Charge transfer with four strictly correlated electrons on 7 sites of a square lattice

A finite lattice model has four electrons, at most one per site. The sites are A (1,0), B (1,1), C (2,1), D (3,1), E (0,2), F (1,2), G (2,2):

    A
    B C D
  E F G

The Coulomb pair energy 60/r is rounded to w = 60, 42, 30, 27, 19 at squared distances r² = 1, 2, 4, 5, 10. For 0 ≤ x ≤ 0.85 the mean occupations are ρ = A 0.45, B 1 − x, C 0.75, D 0.35, E 0.15 + x, F 0.65, G 0.65. A plan is a mixture of configurations (lists of occupied sites) with these means, and V(x) is the least mean repulsion of any plan.

The pair energies are
   B  C  D  E  F  G
A 60 42 27 27 30 27
B    60 30 42 60 42
C       60 27 42 60
D          19 27 42
E             60 30
F                60

Lower bounds. For a potential u on the sites, let c be the least of repulsion minus summed u over the 35 configurations. Averaging over a plan gives V(x) ≥ c + Σ u_i ρ_i(x), a line of slope u_E − u_B. Each u below is optimal at the stated x, and a configuration that attains c is in brackets.
1. At x = 0, u = (30, 93, 78, 15, 0, 63, 60) has c = 294 − 264 = 30 (ABCF) and Σuρ = 250.2 − 93x, so V ≥ 280.2 − 93x.
2. At x = 0.85, u = (0, 33, 48, 7, 25, 66, 51) has c = 228 − 139 = 89 (ACEF) and Σuρ = 151.25 − 8x, so V ≥ 240.25 − 8x.
3. Lines 1 and 2 cross at x = 0.47, where u = (0, 56, 63, 7, 12, 68, 45) has c = 228 − 143 = 85 (ACEF) and Σuρ = 180.95 − 44x, so V ≥ 265.95 − 44x.
4. Lines 1 and 3 cross at x ≈ 0.29, where u = (15, 75, 60, 0, 9, 69, 42) has c = 294 − 219 = 75 (ABCF) and Σuρ = 200.25 − 66x, so V ≥ 275.25 − 66x.
5. Lines 2 and 3 cross at x ≈ 0.71, where u = (0, 48, 63, 7, 18, 66, 51) has c = 228 − 147 = 81 (ACEF) and Σuρ = 176.45 − 30x, so V ≥ 257.45 − 30x.
6. Lines 1 and 4 cross at x ≈ 0.18, where u = (27, 87, 72, 12, 0, 60, 54) has c = 294 − 246 = 48 (ABCF) and Σuρ = 231.45 − 87x, so V ≥ 279.45 − 87x.
7. Lines 3 and 4 cross at x ≈ 0.42, where u = (11, 67, 56, 0, 5, 61, 38) has c = 234 − 139 = 95 (ABDF) and Σuρ = 179.05 − 62x, so V ≥ 274.05 − 62x.
8. Lines 3 and 5 cross at x ≈ 0.61, where u = (0, 56, 63, 7, 18, 74, 51) has c = 228 − 155 = 73 (ACEF) and Σuρ = 189.65 − 38x, so V ≥ 262.65 − 38x.
9. Lines 2 and 5 cross at x ≈ 0.78, where u = (0, 40, 55, 7, 18, 66, 51) has c = 228 − 139 = 89 (ACEF) and Σuρ = 162.45 − 22x, so V ≥ 251.45 − 22x.

Upper bounds. At both ends, and wherever the highest line changes, a plan attains it:
x = 0: 0.25 ABCF + 0.25 BDFG + 0.2 ABCG + 0.15 BCEG + 0.1 BCDF + 0.05 BCFG costs 0.25·294 + 0.25·261 + 0.2·291 + 0.15·261 + 0.1·279 + 0.05·324 = 280.2.
Lines 1 and 6, x = 0.75/6 = 0.125: 0.275 BCEG + 0.25 ABCF + 0.175 BDFG + 0.125 ACFG + 0.1 BCDF + 0.075 ABDG costs 0.275·261 + 0.25·294 + 0.175·261 + 0.125·261 + 0.1·279 + 0.075·228 = 268.575.
Lines 6 and 4, x = 4.2/21 = 0.2: 0.35 BCEG + 0.2 ACFG + 0.15 ABDF + 0.1 ABCF + 0.1 BCDF + 0.1 BDFG costs 0.35·261 + 0.2·261 + 0.15·234 + 0.1·294 + 0.1·279 + 0.1·261 = 262.05.
Lines 4 and 7, x = 1.2/4 = 0.3: 0.35 BCEG + 0.2 ACFG + 0.15 ABDF + 0.1 ACEF + 0.1 BCDF + 0.1 BDFG costs 0.35·261 + 0.2·261 + 0.15·234 + 0.1·228 + 0.1·279 + 0.1·261 = 255.45.
Lines 7 and 3, x = 8.1/18 = 0.45: 0.25 ACEF + 0.2 ACFG + 0.2 BCEG + 0.15 BDEG + 0.1 BCDF + 0.1 BDFG costs 0.25·228 + 0.2·261 + 0.2·261 + 0.15·205 + 0.1·279 + 0.1·261 = 246.15.
Lines 3 and 8, x = 3.3/6 = 0.55: 0.25 ACEF + 0.2 ACFG + 0.2 BCEG + 0.15 BDEG + 0.1 BDFG + 0.1 CDEF costs 0.25·228 + 0.2·261 + 0.2·261 + 0.15·205 + 0.1·261 + 0.1·235 = 241.75.
Lines 8 and 5, x = 5.2/8 = 0.65: 0.25 ACEF + 0.25 BDEG + 0.2 ACFG + 0.1 BCEG + 0.1 CDEF + 0.1 CEFG costs 0.25·228 + 0.25·205 + 0.2·261 + 0.1·261 + 0.1·235 + 0.1·279 = 237.95.
Lines 5 and 9, x = 6/8 = 0.75: 0.25 ACEF + 0.25 BDEG + 0.2 CEFG + 0.1 ACEG + 0.1 ACFG + 0.1 CDEF costs 0.25·228 + 0.25·205 + 0.2·279 + 0.1·213 + 0.1·261 + 0.1·235 = 234.95.
Lines 9 and 2, x = 11.2/14 = 0.8: 0.25 ACEF + 0.25 CEFG + 0.2 BDEG + 0.15 ACEG + 0.1 CDEF + 0.05 ADFG costs 0.25·228 + 0.25·279 + 0.2·205 + 0.15·213 + 0.1·235 + 0.05·213 = 233.85.
x = 0.85: 0.3 CEFG + 0.25 ACEF + 0.15 BDEG + 0.1 ACEG + 0.1 ADEG + 0.1 CDEF costs 0.3·279 + 0.25·228 + 0.15·205 + 0.1·213 + 0.1·172 + 0.1·235 = 233.45.
Mixing neighbouring plans attains it in between, so V is exact throughout. Its greatest sag below its end-to-end chord is 9.3, and relative to that the largest gap was 94% with 2 lines, 31% with 3, 16% with 4, 5.3% with 5 or 6, 3.7% with 7 and 2.7% with 8.

At a kink two potentials are optimal, so their difference stops a combination of counts n from fluctuating:
x | slope | in every optimal plan
0.125 | −93 → −87 | 2n(E) + n(ADF) = 2
0.2 | −87 → −66 | n(EF) = 1
0.3 | −66 → −62 | n(D) − n(BF) = −1
0.45 | −62 → −44 | n(AB) = 1
0.55 | −44 → −38 | n(EFG) = 2
0.65 | −38 → −30 | n(BF) = 1
0.75 | −30 → −22 | n(BC) = 1
0.8 | −22 → −8 | n(E) − n(BC) = 0
For any bias b between −87 and −66, V(x) − bx is least at x = 0.2.